Cutting the anion of [6]radialene into fragments: lower bounds in the Hubbard model

The neutral parent is C₁₂H₁₂, with the SMILES C=C1C(=C)C(=C)C(=C)C(=C)C1=C. Its 12 carbons, numbered in that order, have one π orbital each, and the 12 bonds are 1–2–3–4, 5–6, 7–8, 9–10, 11–12, 2–11, 3–5, 5–7, 7–9 and 9–11. The Hamiltonian is H = −t Σ hᵢⱼ + U Σ nᵢ↑nᵢ↓, where hᵢⱼ = Σσ (c†ᵢσ cⱼσ + h.c.) hops along a bond. Here t = 1 and U = 2, so energies are in units of t.

We bound E₀, the lowest energy of this finite lattice model with 13 π electrons, using interacting pieces of at most six atoms.

Bounds are rounded outwards (lower ones down, upper ones up), unless marked “about”. Gaps and percentages come from the printed numbers.

From above, the best determinant found gives −7.276 and a Lanczos vector of spin 1/2 over 731,808 determinants gives E₀ ≤ −8.145, with a hopping energy of −13.3. For a lower bound, put xᵢ = nᵢ − 1 and qᵢ = xᵢ²/2. Since Σxᵢ = 1, the on-site terms equal 2Σqᵢ + 1, and any multiple μ(Σxᵢ − 1) can be subtracted. If H is cut into pieces, E₀ is at least the sum of their lowest eigenvalues, each taken over all electron numbers N and spins S (Anderson's bound).

Start with the connected triples. Each term is shared equally among those of the 18 pieces that contain it. Here μ = 0.6, which leaves a constant of 1.6. Like pieces share a row.

piece | how many | N, S | energy ≥
−0.5h₁₂ − 0.25h₂₃ + q₁ + (2/7)(q₂ + q₃) − 0.3x₁ − (3/35)(x₂ + x₃) | 12 | 4, 0 | −0.850
−0.25(h₂₃ + h₃₅) + (2/7)(q₂ + q₃ + q₅) − (3/35)(x₂ + x₃ + x₅) | 6 | 4, 0 | −0.561

So E₀ ≥ 1.6 − 12×0.850 − 6×0.561 = −11.966. The pieces' ground states disagree: ⟨h₂₃⟩ is 1.07 in {1, 2, 3} but 1.38 in {2, 3, 11} (the symmetry-averaged trial state has 0.79), and ⟨q₂⟩ is 0.214 in {1, 2, 3} but 0.359 in {2, 11, 12} (the trial state has 0.192). Moving a little of a term to the piece where it contributes the higher energy raises the sum.

The next table tunes the shares, then adds a free-electron piece that spans the whole graph (its minimum is −Σ|one-electron levels|), and then lets overlapping pieces trade terms Sᵢ·Sⱼ, xᵢxⱼ and longer hops that cancel in the sum. Each entry has its own tuned μ. A piece that lies inside a larger one is dropped. A linking piece is a bond that those rings miss, with its neighbours if that makes at most six.

pieces | how many | atoms in each | equal | tuned | free piece | trades | gap/hopping energy | seconds
bonds | 12 | 2 | −17.062 | −16.603 | −10.511 | −10.511 | 18% | 0.6
stars (an atom and its neighbours) | 6 | 4 | −9.559 | −8.801 | −8.801 | −8.796 | 4.9% | 1.4
connected triples | 18 | 3 | −11.861 | −11.152 | −9.997 | −9.859 | 13% | 1.3
hexagons with linking pieces | 7 | 4–6 | −10.476 | −8.801 | −8.801 | −8.796 | 4.9% | 28
connected sets of four | 30 | 4 | −11.893 | −8.801 | −8.801 | −8.794 | 4.9% | 2.9
bonds with all their neighbours | 6 | 6 | −9.310 | −8.618 | −8.618 | −8.419 | 2.1% | 7.3

For the bonds with all their neighbours, the three steps remove 59%, 0% and 17% of the equal shares' gap. Without the free piece, the tuned bonds do worse than simply dropping U, which gives about −14.19.

Here is a whole certificate on the bonds with all their neighbours, with the shares from the column “trades” rounded. Here μ = 0.55, which leaves a constant of 1.55. Copies are images under the symmetries of H. A piece's slack is its mean in the symmetry-averaged trial state less its bound.

piece | copies | N, S | energy ≥ | slack
−0.48(h₁₂ + h₃₄) + 0.08(h₁₃ + h₂₄) − 0.02(h₁₅ + h₄,₁₁ + h₅,₁₁) − 0.08(h₁,₁₁ + h₄₅) − 0.43h₂₃ − 0.27(h₂,₁₁ + h₃₅) + q₁ + q₄ + 0.97(q₂ + q₃) + 0.03(q₅ + q₁₁) − 0.27(x₁ + x₄) − 0.25(x₂ + x₃) − 0.02(x₅ + x₁₁) + 0.12(x₁x₃ + x₂x₄) − 0.12(x₁x₁₁ + x₄x₅) + 0.22x₂x₃ − 0.11(x₂x₁₁ + x₃x₅) − 0.04(S₁·S₃ + S₂·S₄) + 0.04(S₁·S₁₁ + S₄·S₅) + 0.06S₂·S₃ − 0.03(S₂·S₁₁ + S₃·S₅) | 6 | 6, 0 | −1.566 | 0.042
−0.04(h₁₂ + h₃₄ + h₅₆ + h₇₈ + h₉,₁₀ + h₁₁,₁₂) + 0.02(h₁₅ + h₁₉ + h₂₆ + h₂,₁₀ + h₃₈ + h₃,₁₂ + h₄₇ + h₄,₁₁ + h₅,₁₀ + h₆₉ + h₇,₁₂ + h₈,₁₁) − 0.03(h₂₃ + h₂,₁₁ + h₃₅ + h₅₇ + h₇₉ + h₉,₁₁) + 0.04(h₂₇ + h₃₉ + h₅,₁₁) − 0.01(x₁ + x₂ + x₃ + x₄ + x₅ + x₆ + x₇ + x₈ + x₉ + x₁₀ + x₁₁ + x₁₂) | 1 | free | −0.616 | 0.062

So E₀ ≥ 1.55 − 6×1.566 − 0.616 = −8.462. The slacks of all copies add up to 0.314, which is this certificate's gap up to rounding, and 80% of that lies in the piece on {1, 2, 3, 4, 5, 11} and its images. The best entry in the table of all the cuts gives −8.419 ≤ E₀ ≤ −8.145.